Second-order bounds on the quadrupole moment Θ_zz of quintet FeH₂

FeH₂ is linear, in the order H–Fe–H along z. It has Fe–H = 1.66 Å. Ĥ is the Coulomb Hamiltonian of 10 electrons (18 more are frozen) in 8 orbitals: 1δg³ 4σg² 3σu² 1πg² 5σg¹ of Hartree–Fock (ROHF) in def2-TZVP, and the virtual combination with the largest summed exchange integrals with them. Its rounded integrals define a finite-basis problem, not the continuum one. Energies are in Eh, with totals counted from E(ROHF) = −1263.555 Eh. The spin-averaged Fock levels are 1δg −0.562/−0.161, 4σg −0.467 (59% on H), 3σu −0.379 (100% on H), 1πg −0.186 (100% on Fe), 5σg −0.183 (99% on Fe) and 6σg 2.393. Percentages are uncertified weights of orbitals on sets of like atoms and, below, of vectors in excitations i → a of the ROHF determinant (only the largest are listed).

ψ is the lowest of 40 ⁵Ag states (in D₂h), and A is the quadrupole moment Θ_zz, ½Σq(3z² − r²) over all charges q, about the centre of nuclear charge (in ea₀²). Operators are projected on these states. Enclose ⟨A⟩ in ψ with a width quadratic in the error of the trial states φ: Ritz vectors in the Hartree–Fock determinant's Krylov spaces. A sharp floor under the second level may be used. Bounds are rounded outwards. Widths are taken from the printed bounds; other table entries, intermediate steps and diagnostics use unrounded values.

As exceptions, shares of the width and ratios quoted in the text come from the printed numbers. The bound s on the sine of φ's angle to ψ is rounded up.

The one-electron matrix of A has the rounded eigenvalues −8.52, −6.58, −0.21 (×3), 0.1, 0.42, 0.46, and the nuclei and frozen electrons add 19.69. Filling the unrounded ones from either end with 7 up spins and 3 down spins gives A₋ = −10.9 ≤ A ≤ A₊ = 14.5. The second ⁵Ag level (99.7% 1δg → 5σg), rounded down, is β = 0.017. A verified Cholesky factorization of Ĥ − β plus a rank-one term proves that only ψ lies below it (this step needs the whole matrix, and is not timed below). Let E and a be the means in φ, r = (Ĥ − E)φ, σ = ‖r‖ and f = (A − a)φ. By Temple and Eckart, the sine of φ's angle to ψ is at most s = σ/√(σ² + (β − E)²).

For x ⊥ φ, subtracting [Ĥ, |x⟩⟨φ| − |φ⟩⟨x|] from A leaves ⟨A⟩ unchanged since ψ is an eigenstate (the hypervirial theorem). In φ, the mean becomes a′ = a − 2⟨r, x⟩ and the spread ρ = ‖f − Kx‖, where K is Ĥ − E projected off φ. Splitting ψ along and across φ then puts ⟨A⟩ between a′ ∓ 2sρ + s²(A∓ − a′ ∓ 2σ‖x‖), and solving Kx ≈ f removes the term linear in s.

Krylov 8 has E = −0.0016 and σ = 0.0001151, so s = 0.0001151/√(0.0001151² + 0.0186²) ≈ 0.0062. It has a = −8.921604, ‖f‖ = 2.047 and ⟨r, f⟩ = −4.81×10⁻⁵. On f, K has mean 2.4769 and root mean square 2.5056, so the best multiple is x = (2.4769/2.5056²) f = 0.395 f, with ρ = 2.047×√(1 − (2.4769/2.5056)²) ≈ 0.309. With x minimizing ρ among m vectors f, Kf, …:
m | ms | ρ | ‖x‖ | a′ | 2sρ | lower | upper
0 | – | 2.05 | 0 | −8.921604 | 0.0253 | −8.947 | −8.895
1 | 0.2 | 0.309 | 0.808 | −8.921567 | 0.00382 | −8.9255 | −8.9168
2 | 0.4 | 0.228 | 0.835 | −8.921568 | 0.00282 | −8.9245 | −8.9178
4 | 0.7 | 0.0488 | 1.13 | −8.921571 | 0.000603 | −8.9223 | −8.9200
8 | 1 | 0.000148 | 1.16 | −8.921569 | 1.83×10⁻⁶ | −8.92165 | −8.92067

At m = 8 the bounds are −8.921569 − 1.83×10⁻⁶ − 3.82×10⁻⁵×(1.98 + 0.00027) and −8.921569 + 1.83×10⁻⁶ + 3.82×10⁻⁵×(23.42 + 0.00027). The two terms in ρ are then 0.37% of the width, against 97% at m = 0. The last x is 55% 4σg → 5σg and 43% 4σg → 6σg, and its largest contributions to a′ − a are 4.8×10⁻⁵ (4σg → 6σg), −1.8×10⁻⁵ (5σg → 6σg) and 5.9×10⁻⁶ (4σg → 5σg).

Diagonalization gives −8.92157, from which these errors are counted. Each row uses the first m within 15% of its best width (before clipping to A's range), and the last column divides its width by 0.0177, the distance from ROHF's −8.9393 to the uncertified true −8.9216 (A₋ or A₊ marks a bound no better than that):
φ | dimension | σ | s | error of a | of the last a′ | width at m = 0 | m used | lower | upper | relative width
ROHF | 1 | 0.0741 | 0.975 | −0.018 | −0.0050 | 25 | 1 | A₋ | 14 | 1400
Krylov 2 | 2 | 0.0236 | 0.790 | −0.016 | −0.0024 | 20 | 1 | A₋ | 7 | 1000
Krylov 4 | 4 | 0.00756 | 0.378 | −0.0049 | −0.0011 | 6.8 | 1 | −9.5 | −5.3 | 240
Krylov 6 | 6 | 0.00275 | 0.147 | 0.0016 | −5.1×10⁻⁶ | 1.8 | 4 | −8.99 | −8.39 | 34
Krylov 8 | 8 | 0.000115 | 0.00618 | −3.6×10⁻⁵ | <10⁻⁸ | 0.052 | 8 | −8.92165 | −8.92067 | 0.055

From Krylov 2 to Krylov 8, s falls 130-fold, the plain width 380-fold and the corrected one 18000-fold. The ROHF value, −8.939346, is first excluded by Krylov 8, and that proves that correlation in this space raises ⟨A⟩ by 0.01769 to 0.01868 ea₀². ⟨A⟩ is negative, as Krylov 4 is the first to prove.

Changing Fe–H from 1.66 Å, with new orbitals, Krylov 8 gives:
Fe–H | ROHF | range | s | m | ρ | a′ | lower | upper
1.50 Å | −8.081 | [−10.3, 12] | 0.011 | 8 | 0.00021 | −8.0539 | −8.0542 | −8.0517
1.80 Å | −9.84 | [−11.6, 16.9] | 0.0048 | 8 | 0.00017 | −9.82707 | −9.82712 | −9.82646

So ⟨A⟩ falls at each step from 1.50 Å to 1.80 Å.